Confining the equilibrium size of ¹B₂u in two electrons on four charges 1/2 (60° rhombus)

Two electrons move in the continuum around fixed point charges: X(1), X(2), X(3) and X(4) go round a rhombus of side R, whose angle at X(1) is 60°. In atomic units Ĥ = h₁ + h₂ + 1/r₁₂ + C/R, with h = −∇²/2 − (1/2)/r_X(1) − (1/2)/r_X(2) − (1/2)/r_X(3) − (1/2)/r_X(4). Here C/R is the centres' exact repulsion, so C is 5·(1/4)/1 + (1/4)/1.732 ≈ 1.394. The point group is D2h, with X(1) at (0.87, 0, 0)R, X(2) at (0, 0.50, 0)R, X(3) at (−0.87, 0, 0)R and X(4) at (0, −0.50, 0)R. E(R) is the lowest level in ¹B₂u (transforming like y). Where is its minimum, with the shape held fixed?

Bounds are rounded outwards (lower ones down, upper ones up), C is rounded down in the bound for small R, and each chord's constant term comes from its rounded slope. Gaps and percentages come from the printed numbers, and the gaps are rounded up.

At each size, h is replaced by certified lower bounds on its levels, and 1/r₁₂ by the smaller (Q r₁₂ Q)⁻¹ on a set Q of orbital pairs. That is Bazley's lower bound on E, and it also gives a ρ below the next level. A normalized ψ of K correlated Gaussians gives the upper bound λ, with residual r = (Ĥ − λ)ψ. For a shift c that makes Ĥ + c positive, (Ĥ − E)(Ĥ − ρ)/(Ĥ + c) ≥ 0. This weighted form of Temple's inequality puts E within the gap μ(ρ + c)/(ρ − λ) of λ, for a certified μ ≥ ⟨r|(Ĥ + c)⁻¹|r⟩, rounded up far enough to cover the rounding of λ. An uncertified scan with a small basis locates the well and guides the choice of sizes. At R = 3.13, where ρ = −0.300 and c = 1.425:

K | λ | weighted gap
8 | −0.3196 | 0.00677·1.125/0.0196 ≤ 0.3886
16 | −0.3226 | 0.00174·1.125/0.0226 ≤ 0.0867
32 | −0.3233 | 0.000289·1.125/0.0233 ≤ 0.0140
64 | −0.32341 | 4.00×10⁻⁵·1.125/0.02341 ≤ 0.00193
128 | −0.323430 | 6.26×10⁻⁶·1.125/0.023430 ≤ 0.000301
256 | −0.3234323 | 9.80×10⁻⁷·1.125/0.0234323 ≤ 0.0000471

The well's lowest upper bound is U = −0.3234323, at R = 3.13. Other sizes, each with its own c, can do with fewer Gaussians where they lie well above that:

R | Bazley | ρ | K | λ | weighted gap | best lower bound L | seconds
1.3 | −0.1505 | −0.126 | 8 | −0.1444 | 0.00644·2.302/0.0184 ≤ 0.8057 | −0.1505 | 15
2.4 | −0.3167 | −0.291 | 128 | −0.312864 | 5.99×10⁻⁶·1.359/0.021864 ≤ 0.000373 | −0.313237 | 44
2.9 | −0.3260 | −0.300 | 256 | −0.3226560 | 1.21×10⁻⁶·1.19/0.0226560 ≤ 0.0000636 | −0.3227196 | 120
3.05 | −0.3267 | −0.300 | 256 | −0.3233406 | 1.06×10⁻⁶·1.153/0.0233406 ≤ 0.0000524 | −0.3233930 | 120
3.13 | −0.3267 | −0.300 | 256 | −0.3234323 | 9.80×10⁻⁷·1.125/0.0234323 ≤ 0.0000471 | −0.3234794 | 120
3.22 | −0.3265 | −0.318 | 256 | −0.323346 | 1.13×10⁻⁶·1.099/0.005346 ≤ 0.000233 | −0.323579 | 130
3.25 | −0.3266 | −0.318 | 256 | −0.323278 | 1.15×10⁻⁶·1.083/0.005278 ≤ 0.000236 | −0.323514 | 130
3.29 | −0.3263 | −0.319 | 256 | −0.323159 | 1.03×10⁻⁶·1.088/0.004159 ≤ 0.000270 | −0.323429 | 130
3.55 | −0.3248 | −0.316 | 256 | −0.321740 | 1.14×10⁻⁶·1.042/0.005740 ≤ 0.000207 | −0.321947 | 130
4.5 | −0.3150 | −0.301 | 128 | −0.312054 | 7.56×10⁻⁶·0.77/0.011054 ≤ 0.000527 | −0.312581 | 39
7 | −0.2971 | −0.266 | 32 | −0.29388 | 0.000251·0.715/0.02788 ≤ 0.00644 | −0.2971 | 13
13 | −0.2819 | −0.228 | 8 | −0.2791 | 0.00188·0.805/0.0511 ≤ 0.0297 | −0.2819 | 11

Scaling lengths by R turns R²Ĥ into a kinetic energy plus R times a fixed potential, so R²E is concave and lies above its chords. Between sizes a and b, R²(E − U) is therefore at least its own chord less |U|(R − a)(b − R). Give each size with L > U the reach w = R√((L − U)/|U|), rounded down. By Cauchy–Schwarz, E stays above U between two sizes whose reaches add up to more than the step between them:

R | L − U | w | w + next w, against the step
1.3 | 0.1729323 | 0.95 | 1.376 > 1.1
2.4 | 0.0101953 | 0.426 | 0.562 > 0.5
2.9 | 0.0007127 | 0.136 | 0.1696 > 0.15
3.05 | 0.0000393 | 0.0336 | —
3.13 | −0.0000471 | no reach | —
3.22 | −0.0001467 | no reach | —
3.25 | −0.0000817 | no reach | —
3.29 | 0.0000033 | 0.0105 | 0.2505 ≤ 0.26
3.55 | 0.0014853 | 0.24 | 1.064 > 0.95
4.5 | 0.0108513 | 0.824 | 2.814 > 2.5
7 | 0.0263323 | 1.99 | 6.64 > 6
13 | 0.0415323 | 4.65 | —

For small R, uniting the centres and dropping the electrons' repulsion (1s², charge 2) gives E ≥ −4 + 1.3943/R, which is at least 0.64 up to R = 0.3. Its reach there is 0.517, and 1.467 > 1 joins it to R = 1.3. Over R ≤ 13, then, E is lowest between R = 3.05 and 3.55 (±7.6%), which proves a local minimum. The chords there, rounded down to R²E ≥ 3.1195422 − 2.0091494R, 3.2961343 − 2.0655686R, 3.3125634 − 2.0706708R, 3.3844196 − 2.0927804R and 3.5411546 − 2.1404202R, keep E above −0.323500, −0.323605, −0.323580, −0.323515 and −0.323440, so that minimum is in [−0.323605, −0.3234323]. Reaching R = 13 from there costs at least 0.0415323. The minimum is between 0.0734323 and 0.073605 below separated centres with one 1s electron on a charge 1/2 and one 1s electron on another charge 1/2 (−1/8 − 1/8 = −0.25), a depth known to ±0.12%. Other ways of breaking up, or of changing shape, may lie lower. Bazley's bounds alone first exceed U at R = 2.4 and 4.5, going outwards.